Ising model on the stacked honeycomb lattice, with J₁, J₂ and J₃′

The infinite stacked honeycomb lattice consists of the integer points (x, y, z) with x − y not divisible by 3, with metric R² = x² + xy + y² + 2z². Each site has a spin σ = ±1, and H = Σ J σᵢσⱼ, counting each pair once, with couplings labelled by symmetry class.

class | R² | example | pairs per site
1 | 1 | (1,0,0) to (0,1,0) | 3/2
2 | 2 | (1,0,0) to (1,0,1) | 1
3′ | 3 | (2,0,0) to (0,1,0), Δz = 0 | 3

Bound the ground-state energy per site, E₀, for (J₁, J₂, J₃′) = (3, −1, 3), (4, 1, 4), (−3, 1, 1) and (−10, −3, 3).

With spatial averages C = ⟨σᵢσⱼ⟩, the energy per site is E = (3/2)J₁C₁ + J₂C₂ + 3J₃′C₃′. An inequality that holds in every state of a small cluster can be averaged over all the cluster's symmetry images. That makes it a linear constraint on these moments in any configuration, periodic or not. Below, a, b, c, … are the values on a cluster's sites, in order, and brackets give the classes of their pairs. Each step adds a constraint that the last optimum violates, and minimizes E again. The steps were picked from a wider search, with the final certificate known.

For (3, −1, 3), E = (9/2)C₁ − C₂ + 9C₃′. Term by term, E ≥ −29/2 at the moments (C₁, C₂, C₃′) = (−1, 1, −1).
On the equilateral triangle a (2,0,0), b (0,1,0), c (1,2,0) [all pairs in class 3′], ⟨(a+b+c)²⟩ = 3 + 6C₃′ ≥ 1, as the sum is odd, so L₁ = 1 + 3C₃′ ≥ 0. It was −2 at the last optimum; now linear programming gives E ≥ −17/2 at (−1, 1, −1/3).
On the triangle a (1,0,0), b (2,0,0), c (0,1,0) [ab, ac in class 1; bc in 3′], (a+b+c)² ≥ 1 gives L₂ = 1 + 2C₁ + C₃′ ≥ 0. It was −4/3; now E ≥ −11/2 at (−1/3, 1, −1/3).
The certificate is E + 11/2 = (9/4)L₁ + (9/4)L₂ + (1 − C₂), in which no term is negative. From above, a search of periodic cells suggests σ = −1 only where x + y ≡ 0 mod 2 (4-site cell). Per cell 4 of 6, 0 of 4 and 8 of 12 pairs are antiparallel, which matches the optimum, so E₀ = −11/2.
Relative to the ordering energy (a uniformly random configuration’s energy minus this one’s), 11/2, the gap went 164%, 55%, 0, and dropping one constraint reopens it to 82% (L₁) or 55% (L₂). For general couplings the multipliers are (4J₃′ − J₁)/4 on L₁, 3J₁/4 on L₂ and −J₂ on (1 − C₂). Varying J₃′ alone, the proof holds for J₃′ ≥ 3/4. Below 3/4 the structure is beaten by σ = −1 only where x − y ≡ 1 mod 3 (2-site cell), with moments (−1, 1, 1).

For (4, 1, 4), E = 6C₁ + C₂ + 12C₃′. With L₁ and L₂, E ≥ −7 at (−1/3, −1, −1/3).
The certificate is E + 7 = 3L₁ + 3L₂ + (1 + C₂). Take σ = −1 only where x + y + z ≡ 0 mod 2 (4-site cell). Per cell 4 of 6, 4 of 4 and 8 of 12 pairs are antiparallel, which matches the optimum, so E₀ = −7.
Relative to the ordering energy, 7, dropping one constraint reopens the gap to 86% (L₁) or 57% (L₂). The simpler choice of σ = −1 only where x − y ≡ 1 mod 3 (2-site cell) has moments (−1, 1, 1), so the certificate's nonzero terms are L₁ = 4 and 1 + C₂ = 2, and it lies 3·4 + 2 = 14 above the lower bound.

For (−3, 1, 1), E = −(9/2)C₁ + C₂ + 3C₃′. With L₁ and L₂, E ≥ −13/2 at (1, −1, −1/3).
On the sites of L₂, (b+c−a)² ≥ 1 gives L₃ = 1 − 2C₁ + C₃′ ≥ 0. It was −4/3; now E ≥ −7/2 at (1/3, −1, −1/3).
The certificate is E + 7/2 = (1/4)L₁ + (9/4)L₃ + (1 + C₂). Take σ = −1 only where x − y + 3z ≡ 1, 2 mod 6 (4-site cell). Per cell 2 of 6, 4 of 4 and 8 of 12 pairs are antiparallel, which matches the optimum, so E₀ = −7/2.
Relative to the ordering energy, 7/2, the gap went 86%, 0, and dropping one constraint reopens it to 14% (L₁) or 86% (L₃). For general couplings the multipliers are (J₁ + 4J₃′)/4 on L₁, −3J₁/4 on L₃ and J₂ on (1 + C₂). Varying J₃′ alone, the proof holds for J₃′ ≥ 3/4. Below 3/4 the structure is beaten by σ = −1 only where z ≡ 0 mod 2 (4-site cell), with moments (1, −1, 1).

For (−10, −3, 3), E = −15C₁ − 3C₂ + 9C₃′. With L₁ to L₃, E ≥ −11 at (1/3, 1, −1/3).
The certificate is E + 11 = (1/2)L₁ + (15/2)L₃ + 3(1 − C₂). Take σ = −1 only where x − y ≡ 1, 2 mod 6 (4-site cell). Per cell 2 of 6, 0 of 4 and 8 of 12 pairs are antiparallel, which matches the optimum, so E₀ = −11.
Relative to the ordering energy, 11, dropping one constraint reopens the gap to 9.1% (L₁) or 91% (L₃). As C₁ = 1/3 + (1/6)L₁ − (1/2)L₃, any configuration within ε of E₀ has 1/3 − (1/15)ε ≤ C₁ ≤ 1/3 + (1/3)ε.

The searches whose results were kept took 0.5 s.